Anticommuting sets for a compass model on the complete graph of five sites

Each site has a spin ½ with Pauli matrices X, Y, Z, and a string is a product of these. Enclose the lowest eigenvalue E₀ of
  (a) H = −Y₁Y₂ − X₁X₃ − X₁X₄ − Z₁Z₅ − X₂X₃ − Z₂Z₄ − Y₂Y₅ − Y₃Y₄ − Z₃Z₅ − X₄X₅
  (b) H = X₁X₂ + X₁X₃ + Z₁Z₄ + Y₁Y₅ + Y₂Y₃ + Z₂Z₄ + X₂X₅ + Y₃Y₄ + Z₃Z₅ + X₄X₅

Bounds are rounded outwards (lower ones down, upper ones up). Percentages come from the rounded numbers as printed.

(a) Giving each term its own lowest eigenvalue, E₀ ≥ −10. These terms anticommute:
  Y₁Y₂ with X₁X₃, X₁X₄, Z₁Z₅, X₂X₃, Z₂Z₄
  X₁X₃ with Z₁Z₅, Y₃Y₄, Z₃Z₅
  X₁X₄ with Z₁Z₅, Z₂Z₄, Y₃Y₄
  Z₁Z₅ with Y₂Y₅, X₄X₅
  X₂X₃ with Z₂Z₄, Y₂Y₅, Y₃Y₄, Z₃Z₅
  Z₂Z₄ with Y₂Y₅, Y₃Y₄, X₄X₅
  Y₂Y₅ with Z₃Z₅, X₄X₅
  Y₃Y₄ with Z₃Z₅, X₄X₅
  Z₃Z₅ with X₄X₅
A sum Σ aP of mutually anticommuting strings squares to Σ a², so it is at least −√(Σ a²). Splitting the terms into such groups,
  −Y₁Y₂ − X₁X₃ − Z₁Z₅ ≥ −√(1 + 1 + 1) = −√3
  −X₁X₄ − Z₂Z₄ − Y₃Y₄ ≥ −√(1 + 1 + 1) = −√3
  −X₄X₅ − Z₃Z₅ − Y₂Y₅ ≥ −√(1 + 1 + 1) = −√3
  −X₂X₃ ≥ −1
and E₀ ≥ −1 − 3√3 ≥ −6.1962.

Putting a = ⟨P⟩ gives Σ⟨P⟩² ≤ 1 on any such set. These inequalities can be added with weights, even where the sets overlap. The weighted sets
  1 × {Y₁Y₂, X₁X₄, Z₂Z₄}
  1 × {X₁X₄, Z₂Z₄, Y₃Y₄}
  2 × {Z₂Z₄, Y₃Y₄, X₄X₅}
  2 × {Y₁Y₂, X₁X₃, Z₁Z₅}
  1 × {Y₁Y₂, X₁X₄, Z₁Z₅}
  1 × {X₁X₃, Y₃Y₄, Z₃Z₅}
  3 × {X₂X₃, Y₂Y₅, Z₃Z₅}
  1 × {Z₁Z₅, Y₂Y₅, X₄X₅}
add up to 4⟨Y₁Y₂⟩² + 3⟨X₁X₃⟩² + 3⟨X₁X₄⟩² + 4⟨Z₁Z₅⟩² + 3⟨X₂X₃⟩² + 4⟨Z₂Z₄⟩² + 4⟨Y₂Y₅⟩² + 4⟨Y₃Y₄⟩² + 4⟨Z₃Z₅⟩² + 3⟨X₄X₅⟩² ≤ 12. By Cauchy–Schwarz, with each squared coupling divided by its coefficient in that sum,
  ⟨H⟩² ≤ 12·(1/4 + 1/3 + 1/3 + 1/4 + 1/3 + 1/4 + 1/4 + 1/4 + 1/4 + 1/3) = 34,
so E₀ ≥ −√34 ≥ −5.8310.

For an upper bound, start from the uniform mixture with X₁X₃ = X₂X₃ = X₁X₄ = X₄X₅ = 1. With c = cos θ and s = sin θ, U = exp(iθG/2) has U†PU = cP + i·sPG if P anticommutes with G. Apply U in turn for
  G = Z₂X₃Y₅, c₁ = 15/17, s₁ = −8/17
  G = Y₁Z₂X₃, c₂ = 12/13, s₂ = −5/13
  G = Z₃X₄Y₅, c₃ = 24/25, s₃ = 7/25
  G = X₁Z₂Y₄, c₄ = 24/25, s₄ = 7/25
Only products of the fixed strings have nonzero means in the starting state, so ⟨Y₁Y₂⟩ = −c₁s₂ = 75/221, ⟨X₁X₃⟩ = c₂c₃ = 288/325, ⟨X₁X₄⟩ = c₂c₄ = 288/325, ⟨Z₁Z₅⟩ = s₁s₂c₃c₄ = 4608/27625, ⟨X₂X₃⟩ = c₁c₂c₃c₄ = 20736/27625, ⟨Z₂Z₄⟩ = c₂s₄ = 84/325, ⟨Y₂Y₅⟩ = −s₁c₂c₄ = 2304/5525, ⟨Y₃Y₄⟩ = 0, ⟨Z₃Z₅⟩ = c₁s₃ = 21/85, ⟨X₄X₅⟩ = c₁c₃c₄ = 1728/2125. This gives ⟨H⟩ = −75/221 − 288/325 − 288/325 − 4608/27625 − 20736/27625 − 84/325 − 2304/5525 − 21/85 − 1728/2125 ≤ −4.7648.

Hence −5.8310 ≤ E₀ ≤ −4.7648, a gap of 22% of the trial energy's depth below the spectrum's mean (at 0). Numerically (uncertified) E₀ ≈ −5.1228, so the lower bound has 66% of the slack.

(b) Term by term, E₀ ≥ −10. These terms anticommute:
  X₁X₂ with Z₁Z₄, Y₁Y₅, Y₂Y₃, Z₂Z₄
  X₁X₃ with Z₁Z₄, Y₁Y₅, Y₂Y₃, Y₃Y₄, Z₃Z₅
  Z₁Z₄ with Y₁Y₅, Y₃Y₄, X₄X₅
  Y₁Y₅ with X₂X₅, Z₃Z₅, X₄X₅
  Y₂Y₃ with Z₂Z₄, X₂X₅, Z₃Z₅
  Z₂Z₄ with X₂X₅, Y₃Y₄, X₄X₅
  X₂X₅ with Z₃Z₅
  Y₃Y₄ with Z₃Z₅, X₄X₅
  Z₃Z₅ with X₄X₅
Grouping the terms,
  X₁X₃ + Z₁Z₄ + Y₃Y₄ ≥ −√(1 + 1 + 1) = −√3
  Y₂Y₃ + Z₂Z₄ + X₂X₅ ≥ −√(1 + 1 + 1) = −√3
  X₄X₅ + Z₃Z₅ + Y₁Y₅ ≥ −√(1 + 1 + 1) = −√3
  X₁X₂ ≥ −1
and E₀ ≥ −1 − 3√3 ≥ −6.1962.

The weighted sets
  3 × {X₁X₂, Y₂Y₃, Z₂Z₄}
  1 × {X₁X₃, Z₁Z₄, Y₃Y₄}
  1 × {Y₂Y₃, Z₂Z₄, X₂X₅}
  3 × {Z₁Z₄, Y₃Y₄, X₄X₅}
  2 × {X₁X₃, Y₁Y₅, Z₃Z₅}
  2 × {Y₁Y₅, X₂X₅, Z₃Z₅}
add up to 3⟨X₁X₂⟩² + 3⟨X₁X₃⟩² + 4⟨Z₁Z₄⟩² + 4⟨Y₁Y₅⟩² + 4⟨Y₂Y₃⟩² + 4⟨Z₂Z₄⟩² + 3⟨X₂X₅⟩² + 4⟨Y₃Y₄⟩² + 4⟨Z₃Z₅⟩² + 3⟨X₄X₅⟩² ≤ 12. By Cauchy–Schwarz,
  ⟨H⟩² ≤ 12·(1/3 + 1/3 + 1/4 + 1/4 + 1/4 + 1/4 + 1/3 + 1/4 + 1/4 + 1/3) = 34,
so E₀ ≥ −√34 ≥ −5.8310.

For an upper bound, start from the uniform mixture with X₁X₂ = X₁X₃ = X₂X₅ = X₄X₅ = −1. Apply U in turn for
  G = Y₃Z₄X₅, c₁ = 15/17, s₁ = −8/17
  G = Z₂Y₄X₅, c₂ = 12/13, s₂ = 5/13
  G = X₁Y₃Z₅, c₃ = 24/25, s₃ = 7/25
  G = Y₁X₃Z₄, c₄ = 24/25, s₄ = 7/25
Then ⟨X₁X₂⟩ = −c₂c₄ = −288/325, ⟨X₁X₃⟩ = −c₁c₃c₄ = −1728/2125, ⟨Z₁Z₄⟩ = −c₁c₃s₄ = −504/2125, ⟨Y₁Y₅⟩ = 0, ⟨Y₂Y₃⟩ = s₁s₂c₄ = −192/1105, ⟨Z₂Z₄⟩ = −c₁s₂ = −75/221, ⟨X₂X₅⟩ = −c₂c₃ = −288/325, ⟨Y₃Y₄⟩ = s₁ = −8/17, ⟨Z₃Z₅⟩ = −c₁s₃c₄ = −504/2125, ⟨X₄X₅⟩ = −c₁c₂c₃c₄ = −20736/27625. This gives ⟨H⟩ = −288/325 − 1728/2125 − 504/2125 − 192/1105 − 75/221 − 288/325 − 8/17 − 504/2125 − 20736/27625 ≤ −4.7941.

Hence −5.8310 ≤ E₀ ≤ −4.7941, a gap of 22% of the trial energy's depth below the spectrum's mean (at 0). Numerically E₀ ≈ −5.1577, so the lower bound has 65% of the slack.